Lower bounds from smaller clusters, for charges (−2, −3, +4, +1) of masses (10, 5, 1, 1) in a plane

Four point charges move in a continuous plane, with H = Σ pᵢ²/2mᵢ + Σᵢ<ⱼ qᵢqⱼ/rᵢⱼ and ħ = 1. Particles 1 to 4 have charges −2, −3, +4, +1 and masses 10, 5, 1, 1. E is the bottom of the spectrum, at zero total momentum. Labels such as 13 name groups of particles. Bound E by splitting H.

Bounds are rounded outwards (lower ones down, upper ones up). Gaps, and percentages of them, come from the printed numbers.

If H is split into pieces, E is at least the sum of their ground energies. An attraction −g/r with kinetic energy νk²/2, where the momentum k is conjugate to the separation, has the ground energy −2g²/ν. An isolated pair has ν = 1/mᵢ + 1/mⱼ:
attracting pairs | g | ν | energy alone
13 | 8 | 1.1 | −116.4
14 | 2 | 1.1 | −80/11
23 | 12 | 1.2 | −240
24 | 3 | 1.2 | −15

Drop the repulsions (12, 34) and divide each particle's kinetic energy equally among its attractions. Rounded down, the pairs get ν₁₃ = ν₁₄ = 0.55; ν₂₃ = ν₂₄ = 0.6, so E ≥ −2[64/0.55 + 4/0.55 + 144/0.6 + 9/0.6] ≥ −757.28. Better, particle 1 gives all to 13; 2 gives all to 23; 3 gives 0.42 to 13 and 0.58 to 23; 4 gives 0.4 to 14 and 0.6 to 24. Then ν₁₃ = 0.52; ν₁₄ = 0.4; ν₂₃ = 0.78; ν₂₄ = 0.6, and E ≥ −2[64/0.52 + 4/0.4 + 144/0.78 + 9/0.6] ≥ −665.39.

At zero total momentum p₁ can be eliminated, and any combination Σcₙpₙ with cⱼ − cᵢ = 1 (and c₁ = 0) is conjugate to the separation of i and j. A semidefinite program picks
k₁₃ = 0.464p₂ + p₃ + 0.241p₄, ν₁₃ = 0.713
k₁₄ = 0.052p₂ + 0.037p₃ + p₄, ν₁₄ = 0.452
k₂₃ = −0.378p₂ + 0.622p₃ − 0.109p₄, ν₂₃ = 0.993
k₂₄ = −0.069p₂ − 0.034p₃ + 0.931p₄, ν₂₄ = 0.685
To three decimals, Σνk² is 0.3p₂² + 1.099p₃² + 1.099p₄² + 0.2p₂·p₃ + 0.2p₂·p₄ + 0.199p₃·p₄, and twice the kinetic energy is 0.3p₂² + 1.1p₃² + 1.1p₄² + 0.2p₂·p₃ + 0.2p₂·p₄ + 0.2p₃·p₄. Unrounded, the latter minus the former is positive semidefinite. So E ≥ −2[64/0.713 + 4/0.452 + 144/0.993 + 9/0.685] ≥ −513.53.

A triple can also keep part of a repulsion. Each takes a positive part of the kinetic form, which fixes its three ν (rounded here, with their shares of the isolated values; the rest of each is spent in triples that lack that pair). Its energy is at least inf (hφ)/φ for its Hamiltonian h and any φ > 0 (Barta). Here log φ is a polynomial of 255 terms in compactified distances, and Bernstein expansions verify the infimum. With optimized shares:
134: potential −0.56/r₁₃ − 2/r₁₄ + 1.24/r₃₄, with ν₁₃ = 0.06527 (5.9%), ν₁₄ = 0.64825 (59%), ν₃₄ = 0.47655 (24%). Its pair 14 alone would have −12.34, and the triple is above −12.489.
234: potential −1.32/r₂₃ − 3/r₂₄ + 2.76/r₃₄, with ν₂₃ = 0.1235 (10%), ν₂₄ = 0.6169 (51%), ν₃₄ = 0.4060 (20%). Its pair 24 alone would have −29.18, and the triple is above −29.545.
123: potential −7.44/r₁₃ − 10.68/r₂₃ + 6/r₁₂, with ν₁₃ = 1.009 (92%), ν₂₃ = 1.073 (89%), ν₁₂ = 0.219 (73%). Its pair 23 alone would have −212.6, and the triple is above −246.237.
No attraction goes to 124. So E ≥ −12.489 − 29.545 − 246.237 ≥ −288.28.

From above, 200 correlated Gaussians give E ≤ −280.55, in ball arithmetic. Relative to that energy:
pieces | E ≥ | gap | seconds
pairs, equal shares | −757.28 | 170% | –
pairs, tuned shares | −665.39 | 137% | –
pairs, mixed momenta | −513.53 | 83% | 0.02
triples | −288.28 | 2.8% | 100
Thus −288.28 ≤ E ≤ −280.55, from the row for triples. Triples close 97% of the gap that pairs leave.

The rest is uncertified. The triples' own trial energies add up to −285.27, so up to about 39% of their gap comes from bounding them, and the rest from the splitting. With the repulsions dropped, the best triples would give about −486. In the Gaussian state the repulsion is 102 (12) and 17.1 (34), or 51% of the pairs' gap of 232.98. Each triple's mean in that state exceeds its bound. The last column is the loss, relative to |E|, of the best splitting without that triple and its copies.
triple | mean | excess, over all copies | loss without it
134 | −10.135 | 2.354 | 1.8%
234 | −26.669 | 2.876 | 6.0%
123 | −243.753 | 2.484 | 65%

The relaxations' optimal ⟨1/r⟩, beside the Gaussian state's:
pairs | coupling | pairs' optimum | triples' optimum | Gaussians
12 | +6 | dropped | 16 | 17.0
13 | −8 | 44.9 | 24 | 24.6
14 | −2 | 17.7 | 8.0 | 4.67
23 | −12 | 48.3 | 38 | 38.3
24 | −3 | 17.5 | 6.8 | 4.51
34 | +4 | dropped | 4.6 | 4.28